Bounds on ground-state correlations in the Hubbard model on the honeycomb lattice at n = 1

Spin-½ electrons move on an infinite two-dimensional lattice with sites A and B in each cell. Each cell's bonds, with the far end's cell offset in brackets, are A–B, B–A(1,0), B–A(0,1). Each site has three bonds.

  H = −Σ_bonds t T_ij + Σ_sites (U/2) q_i²,

with T_ij = Σ_σ (c†_iσ c_jσ + h.c.) and q_i = n_i − 1. Here t = 1 and U = 8. There is n = 1 electron per site, and e is the ground-state energy per site. What can be proved about ⟨q(A00)²⟩ and ⟨T(A00,B00)⟩ and about other local means, in any ground state averaged over the translations and point symmetries of H? Sites are named by position, so B10 is site B of cell (1,0).

Bounds and proved ranges are rounded outwards (lower ends down, upper ends up), and a tiny safety margin can shift even round values. Percentages and ratios come from the printed numbers.

Averaging also over spin rotations and the particle–hole symmetry changes none of the means bounded here. The state's expectation values (moments) have the given density, and obey four more kinds of constraint. Minimizing and maximizing a mean over all symmetric moments that do so is a semidefinite program, whose dual certifies the range.

Positivity: ⟨O†O⟩ ≥ 0 for every O on one bond, and for all linear combinations of the following. Operators are taken from windows: those of radius 0 to 3, counted in bonds, around the sites A00 B00 hold 2, 6, 14 and 24 sites. The largest supplies c_i; b_i. That of radius 2 supplies S_i; {n_i, n_i²}; c_i c_i; c†_i c_j; c_i c_j; q_i c_j; S_i c_j; c†_i c_j c_j; S_i S_j; S_i b_j. Here a pair i, j is a bond; b_iσ = (2n_i,−σ − 1)c_iσ; S is the spin. Adjoints and all spin components are included. Positivity is also imposed for all O on the sites A00 B00 A01 A10. These involve 657 moments and give e ≥ −0.4828.

Energy: a ground state lies below every trial state. Uncorrelated sites, filled at random so as to minimize just the on-site terms, have energy 0. A Hartree–Fock state (local spins up to 0.46, hardly any net spin) gives e ≤ −0.3639. Separate strips holding 11/12 of the bonds, in matrix-product states of bond dimension 120, give e ≤ −0.3965. So the moments' energy is held below −0.3965.

Stationarity: ⟨[H, O]⟩ = 0 for every number-conserving O. A search among O of low degree gave twelve independent equations with no new moments, raising the bound to −0.4826. An example follows. We write P_ij = c†_i↑ c†_i↓ c_j↓ c_j↑ + h.c., X_ij = Σ_σ (c†_iσ c_jσ + h.c.)(n_i,−σ − ½), Y_ij = Σ_σ (c†_iσ c_jσ + h.c.)(n_i,−σ − n_j,−σ)², S_ij = ½ c†_i σ c_j + h.c. (σ being the Pauli matrices) and R_kij = c†_k↑ c†_k↓ (c_i↓ c_j↑ + c_j↓ c_i↑) + h.c.
O = Σ_σ (n_i,−σ − ½) c†_iσ c_jσ − h.c., with i = B00, j = A00, gives after merging equivalent terms
  −1 + 2⟨q(A00)²⟩ − ⟨q(A00) q(B00)⟩ + 4⟨S(A00)·S(B00)⟩ + 2⟨P(A00,B00)⟩ + 4⟨Y(A00,B00)⟩ + 2⟨X(A00,A01)⟩ − ⟨q(B00) T(A00,A01)⟩ + 4⟨S(B00)·S(A00,A01)⟩ + 2⟨R(B00,A00,A01)⟩ = 0.
Without stationarity, the moments found at the lowest and highest ⟨q(A00)²⟩ make it −1.06 and 0.95.

Stability: the state is a ground state of H − μN for some chemical potential μ, so ⟨O†[H − μN, O]⟩ ≥ 0. This is imposed for linear combinations of one-site operators from the window of radius 2. Particle–hole symmetry allows μ = 0, so they may add or remove particles. For Hermitian O it is the sum rule ⟨[O, [H, O]]⟩ ≥ 0:
  O = q(A00) gives 3⟨T(A00,B00)⟩ ≥ 0.

The table has the proved ranges as constraints are added, and then as some are weakened again.
constraints | ⟨q(A00)²⟩ | ⟨T(A00,B00)⟩ | seconds
single bonds and energy | 0.004 to 0.627 | 0.277 to 2.000 | <0.1
positivity and energy | 0.039 to 0.217 | 0.369 to 0.843 | 6
+ stationarity | 0.072 to 0.184 | 0.458 to 0.754 | 6
+ stability | 0.072 to 0.183 | 0.458 to 0.752 | 6
all four, with the mean-field ceiling −0.3639 | 0.066 to 0.199 | 0.420 to 0.772 | 6
no energy ceiling | 0.000 to 0.241 | −0.001 to 0.818 | 5
no energy ceiling and no stability | 0.000 to 1.000 | −0.886 to 0.882 | 4
For ⟨q(A00)²⟩, stationarity narrows the range by 37%. With no ceiling it is 2.2 times as wide, and there stability cuts 76% of the range. For ⟨T(A00,B00)⟩, stationarity narrows the range by 38%. With no ceiling it is 2.8 times as wide, and there stability cuts 54% of the range.

With all constraints, the proved ranges are these, beside uncertified values.
mean | bonds apart | proved range | best trial state | mean field
⟨q(A00)²⟩ | 0 | 0.072 to 0.183 | 0.087 | 0.086
⟨T(A00,B00)⟩ | 1 | 0.458 to 0.752 | 0.496 | 0.471
⟨S(A00)·S(B00)⟩ | 1 | −0.360 to −0.173 | −0.292 | −0.228
⟨S(A00)·S(A01)⟩ | 2 | −0.169 to 0.226 | 0.127 | 0.207
⟨q(A00) q(B00)⟩ | 1 | −0.060 to −0.010 | −0.026 | −0.028
⟨q(A00) q(A01)⟩ | 2 | −0.031 to 0.040 | −0.001 | −0.0003
⟨P(A00,B00)⟩ | 1 | 0.014 to 0.051 | 0.026 | 0.028

The sign of the spin correlation is antiferromagnetic for ⟨S(A00)·S(B00)⟩, and left open for ⟨S(A00)·S(A01)⟩. The ranges exclude none of the mean-field values. The energy itself is known to 22% of the 0.3965 gained over the uncorrelated sites: −0.4826 ≤ e ≤ −0.3965.